Is there a complete gap above band 3 of a hexagonal lattice with plane group p31m?

An atom in the infinite continuum has H = −∇² + V with

V = −[cos 2x + cos 2y + cos(2x − 2y)] − 0.6 [sin(3x − 2y) + sin(3x − y) − sin(2x − 3y) − sin(2x + y) − sin(x − 3y) − sin(x + 2y)].

The coordinates are the phases bᵢ·r of the cell's reciprocal basis, so ∇² = ∂x² + ∂x∂y + ∂y², with energies in units of ħ²b₁²/2m. Reciprocal vectors G = (h, j) have integer entries, and |G|² = h² + hj + j². Bound Δ = min E₄(k) − max E₃(k), over the whole Brillouin zone of the primitive cell.

Bounds are rounded outwards (lower ones down, upper ones up), and squared distances are rounded up. Percentages and bounds on Δ come from the printed numbers, unless marked “before rounding” or “by slope”.

Term by term V ≥ −(1×3 + 0.6×6) = −6.6, and subdividing the cell proves V ≥ v = −3.94. Treated as separate oscillators (uncertified), the wells give no gap above band 3, to the digits shown.

well at (in units of π) | per primitive cell | V | curvatures κ | quanta √(2κ) | lowest level
(0, 0.89) | 3 | −3.93 | 6.32, 13.6 | 3.56, 5.22 | 0.46
(0, 0) | 1 | −3.00 | 6.00, 6.00 | 3.46, 3.46 | 0.46

Symmetry and time reversal leave 1/12 of the zone, a triangle with corners Γ = (0, 0), M = (1/2, 0) and K = (1/3, 1/3), where |k|² ≤ 1/3. Plane waves up to a cutoff give upper bounds. On the rest H(k) ≥ d(G) = (|G| − |k|max)² − 3.94. If every d exceeds 0, subtracting Σ V|G⟩⟨G|V/(d) over them (Schur) gives a lower matrix, whose levels below 0 are lower bounds at every k. Where a coarse search puts the edges, the two matrices give:

G² up to | waves | least d | E₃ at Γ | E₄ at M
3 | 13 | (√4 − 0.577)² − 3.94 ≈ −1.9 | ≤ 0.0997, no lower bound | ≤ 0.2501, no lower bound
4 | 19 | (√7 − 0.577)² − 3.94 ≈ 0.3 | [−5.0413, 0.0326] | [−2.5497, 0.0951]
13 | 55 | (√16 − 0.577)² − 3.94 ≈ 7.8 | [−0.2570, −0.2359] | [−0.1861, −0.1722]
27 | 97 | (√28 − 0.577)² − 3.94 ≈ 18.3 | [−0.24718, −0.24643] | [−0.18078, −0.17999]
49 | 187 | (√52 − 0.577)² − 3.94 ≈ 40.1 | [−0.2469305, −0.2469293] | [−0.1805448, −0.1805436]

With 187 waves, the symmetry points and corners show that Δ ≤ −0.1805 + 0.247 = 0.0665:

k | levels for V = 0 | lower bands, roughly | E₃ | E₄
Γ | 0, 1 (×6) | −0.610, −0.247 | [−0.2470, −0.2469] | [−0.1501, −0.1500]
M | 1/4 (×2), 3/4 (×2) | −0.463, −0.439 | [−0.2605, −0.2604] | [−0.1806, −0.1805]
K | 1/3 (×3), 4/3 (×3) | −0.418, −0.418 | [−0.3734, −0.3733] | [−0.1426, −0.1424]

In between, use that H(k) − |k|² is affine in k. Cut the domain into six cells and freeze the three lowest states of each centre. Their top Ritz value is at least E₃ and convex in k, so the corners prove E₃ ≤ −0.2213:

corners | top Ritz value there
Γ, (1/8, 0), (1/12, 1/12) | −0.2324, −0.2459, −0.2456
(1/12, 1/12), (1/4, 0), (1/6, 1/6) | −0.2395, −0.2400, −0.2679
(1/8, 0), (1/4, 0), (1/12, 1/12) | −0.2455, −0.2454, −0.2450
(1/6, 1/6), (1/3, 1/12), K | −0.2623, −0.2572, −0.3494
(1/4, 0), M, (1/6, 1/6) | −0.2377, −0.2293, −0.2603
(1/3, 1/12), M, K | −0.2620, −0.2213, −0.3451

For E₄, cut the domain afresh, and in each cell add to the lower matrix a large multiple of the projector on the centre's three lowest states. That has rank three, so the least eigenvalue μ is still at most E₄. For any point c, μ − |k − c|² is concave in k, so its least value at the corners bounds the whole cell. With rounded entries this gives E₄ ≥ −0.1953:

corners | μ there | c | squared distance to c | least difference
Γ, (1/4, 0), (1/6, 1/6) | −0.1547, −0.1744, −0.1760 | (0.12, 0.09) | 0.0333, 0.0133, 0.0117 | −0.1880
(1/6, 1/6), (1/3, 1/12), K | −0.1679, −0.1744, −0.1456 | (0.28, 0.18) | 0.0146, 0.0071, 0.0346 | −0.1825
(1/4, 0), (1/3, 1/12), (1/6, 1/6) | −0.1779, −0.1720, −0.1672 | (0.27, 0.04) | 0.0028, 0.0087, 0.0137 | −0.1809
(1/4, 0), M, (1/3, 1/12) | −0.1743, −0.1832, −0.1749 | (0.39, 0) | 0.0196, 0.0121, 0.0055 | −0.1953
(1/3, 1/12), (5/12, 1/6), K | −0.1754, −0.1563, −0.1443 | (0.33, 0.15) | 0.0043, 0.0093, 0.0343 | −0.1797
(1/3, 1/12), M, (5/12, 1/6) | −0.1712, −0.1902, −0.1602 | (0.49, 0) | 0.0185, 0.0001, 0.0210 | −0.1903

Conversely, E₃ ≥ −0.2469305 at Γ and E₄ ≤ −0.1805436 at M, so Δ ≤ 0.0663869. The slack is the distance to that, as a share of its size. Now bisect the worst cell repeatedly, each half keeping its parent's bound if that is better. Here the corner values and distances aren't rounded. For comparison, the last column uses only that √(E + 3.94) has slope at most 1 in k, with at least as many cells.

cells | max E₃ ≤ | min E₄ ≥ | Δ ≥ | slack | time | Δ ≥, by slope
1 + 1 | −0.0433 | −0.2547 | −0.2114 | 418% | 55 ms | −2.5629
6 + 6 | −0.2213 | −0.1947 | 0.0266 | 60% | 0.5 s | −1.1321
24 + 24 | −0.2450 | −0.1810 | 0.0640 | 3.6% | 1.9 s | −0.5324
100 + 100 | −0.2469293 | −0.1805451 | 0.0663842 | 0.0041% | 8.1 s | −0.1980

So 0.0663842 ≤ Δ ≤ 0.0663869, and the gap is complete. Before rounding, the cutoff's uncertainty in the two levels behind the upper bound makes up 88% of this interval. Discarding the cells whose bounds rule them out puts the maximum within 0.019 of Γ and the minimum within 0.0079 of M, up to symmetry, so the gap is indirect.

The same proof at other depths gives:

V scaled by | max E₃ | min E₄ | Δ
0.25 | [0.8223, 0.8224] | [0.6954, 0.6956] | [−0.1270, −0.1267]
0.5 | [0.5443, 0.5444] | [0.5090, 0.5091] | [−0.0354, −0.0352]
0.75 | [0.1819, 0.1820] | [0.1999, 0.2000] | [0.0179, 0.0181]
1 | [−0.2469305, −0.2469293] | [−0.1805451, −0.1805436] | [0.0663842, 0.0663869]

The gap opens between 0.5 and 0.75 times this depth.